Six strictly correlated electrons in a row of two Gaussian dots

On a continuous line, the density ρ is a sum of normalized peaks, with weights 3 for exp(−0.5x²) and 3 for exp(−0.5(x − 4)²). Pairs at distance d repel with w = 1/(d + 1). V is the least mean repulsion of any plan, a joint distribution of the six positions with density ρ.

Bounds on the repulsion are rounded outwards (lower ones down, upper ones up). Gaps come from the printed numbers.

Let N(x) be the mean number to the left of x. For falling, convex w, Seidl's plan is optimal (Colombo, De Pascale and Di Marino): draw t uniformly from (0, 1), and put the electrons where N(x) = t, t + 1, t + 2, t + 3, t + 4 and t + 5. It keeps the count in every interval as steady as whole numbers allow. Here the electrons' territories meet at x = −0.43, 0.43, 2.00, 3.57 and 4.43.

To bound its energy, cut t into K equal slices. Since w is convex, a pair's mean repulsion in a slice is at least w at its mean distance (Jensen), and at most the chord of w there, drawn across all distances that the positions' ranges allow (w at the least, if they are unbounded). For K = 5, with the chords from unrounded positions:
t | ranges of the positions | mean positions | repulsion ≥ | ≤
0 to 0.2 | −∞ to −1.50, −0.43 to −0.25, 0.43 to 0.62, 2.00 to 2.54, 3.57 to 3.75, 4.43 to 4.62 | −1.940, −0.341, 0.524, 2.287, 3.659, 4.525 | 4.402 | 4.643
0.2 to 0.4 | −1.50 to −1.11, −0.25 to −0.08, 0.62 to 0.84, 2.54 to 2.90, 3.75 to 3.92, 4.62 to 4.84 | −1.290, −0.168, 0.728, 2.730, 3.832, 4.729 | 4.574 | 4.615
0.4 to 0.6 | −1.11 to −0.84, −0.08 to 0.08, 0.84 to 1.10, 2.90 to 3.16, 3.92 to 4.08, 4.84 to 5.11 | −0.970, 0.000, 0.965, 3.035, 4.000, 4.970 | 4.614 | 4.651
0.6 to 0.8 | −0.84 to −0.62, 0.08 to 0.25, 1.10 to 1.46, 3.16 to 3.38, 4.08 to 4.25, 5.11 to 5.50 | −0.729, 0.168, 1.270, 3.272, 4.168, 5.290 | 4.574 | 4.615
0.8 to 1 | −0.62 to −0.43, 0.25 to 0.43, 1.46 to 2.00, 3.38 to 3.57, 4.25 to 4.43, 5.50 to ∞ | −0.525, 0.341, 1.713, 3.476, 4.341, 5.940 | 4.402 | 4.643

Averaging over the slices, with the last upper bound standing for V in gap/V:
K | V ≥ | V ≤ | gap/V | time
1 | 4.48 | 6.93 | 54% | 0.01 s
2 | 4.50 | 5.11 | 13% | 0.01 s
5 | 4.5132 | 4.6334 | 2.7% | 0.03 s
20 | 4.5177 | 4.5310 | 0.29% | 0.1 s
100 | 4.51840 | 4.51981 | 0.031% | 0.6 s
500 | 4.518469 | 4.518655 | 0.0041% | 3 s

The dual certificate is the Kantorovich potential u, whose slope at x is the leftward force from the other electrons when one is at x. With u(−∞) = 0, uncertified and from unrounded positions:
x | ρ | N(x) | the others | u′ | u
−2.5 | 0.053 | 0.019 | −0.4, 0.4, 2.1, 3.6, 4.4 | 0.24 | 1.03
−2 | 0.16 | 0.068 | −0.4, 0.5, 2.2, 3.6, 4.5 | 0.30 | 1.16
−1.5 | 0.39 | 0.200 | −0.3, 0.6, 2.5, 3.7, 4.6 | 0.39 | 1.34
−1 | 0.73 | 0.476 | 0.0, 0.9, 3.0, 4.0, 4.9 | 0.46 | 1.55
−0.5 | 1.1 | 0.926 | 0.4, 1.8, 3.5, 4.4, 6.0 | 0.47 | 1.78
0 | 1.2 | 1.500 | −1.0, 1.0, 3.0, 4.0, 5.0 | 0.13 | 1.91
0.5 | 1.1 | 2.075 | −2.0, −0.4, 2.2, 3.6, 4.5 | −0.14 | 1.93
1 | 0.74 | 2.528 | −0.9, 0.0, 3.1, 4.0, 5.0 | −0.16 | 1.84
1.5 | 0.44 | 2.818 | −0.6, 0.3, 3.4, 4.3, 5.5 | −0.08 | 1.78
2.5 | 0.44 | 3.182 | −1.5, −0.3, 0.6, 3.7, 4.6 | 0.08 | 1.78
3 | 0.74 | 3.472 | −1.0, 0.0, 0.9, 4.0, 4.9 | 0.16 | 1.84
3.5 | 1.1 | 3.925 | −0.5, 0.4, 1.8, 4.4, 6.0 | 0.14 | 1.93
4 | 1.2 | 4.500 | −1.0, 0.0, 1.0, 3.0, 5.0 | −0.13 | 1.91
4.5 | 1.1 | 5.074 | −2.0, −0.4, 0.5, 2.2, 3.6 | −0.47 | 1.78
5 | 0.73 | 5.524 | −0.9, 0.0, 1.0, 3.1, 4.0 | −0.46 | 1.55
5.5 | 0.39 | 5.800 | −0.6, 0.3, 1.5, 3.4, 4.3 | −0.39 | 1.34
6 | 0.16 | 5.932 | −0.5, 0.4, 1.8, 3.5, 4.4 | −0.30 | 1.16
6.5 | 0.053 | 5.981 | −0.4, 0.4, 1.9, 3.6, 4.4 | −0.24 | 1.03

Moving the peaks, with their shapes fixed (K = 200):
centres | V ≥ | V ≤
0, 2 | 5.91262 | 5.91331
0, 3 | 5.08287 | 5.08350
0, 6 | 3.91330 | 3.91387
0, 8 | 3.60161 | 3.60231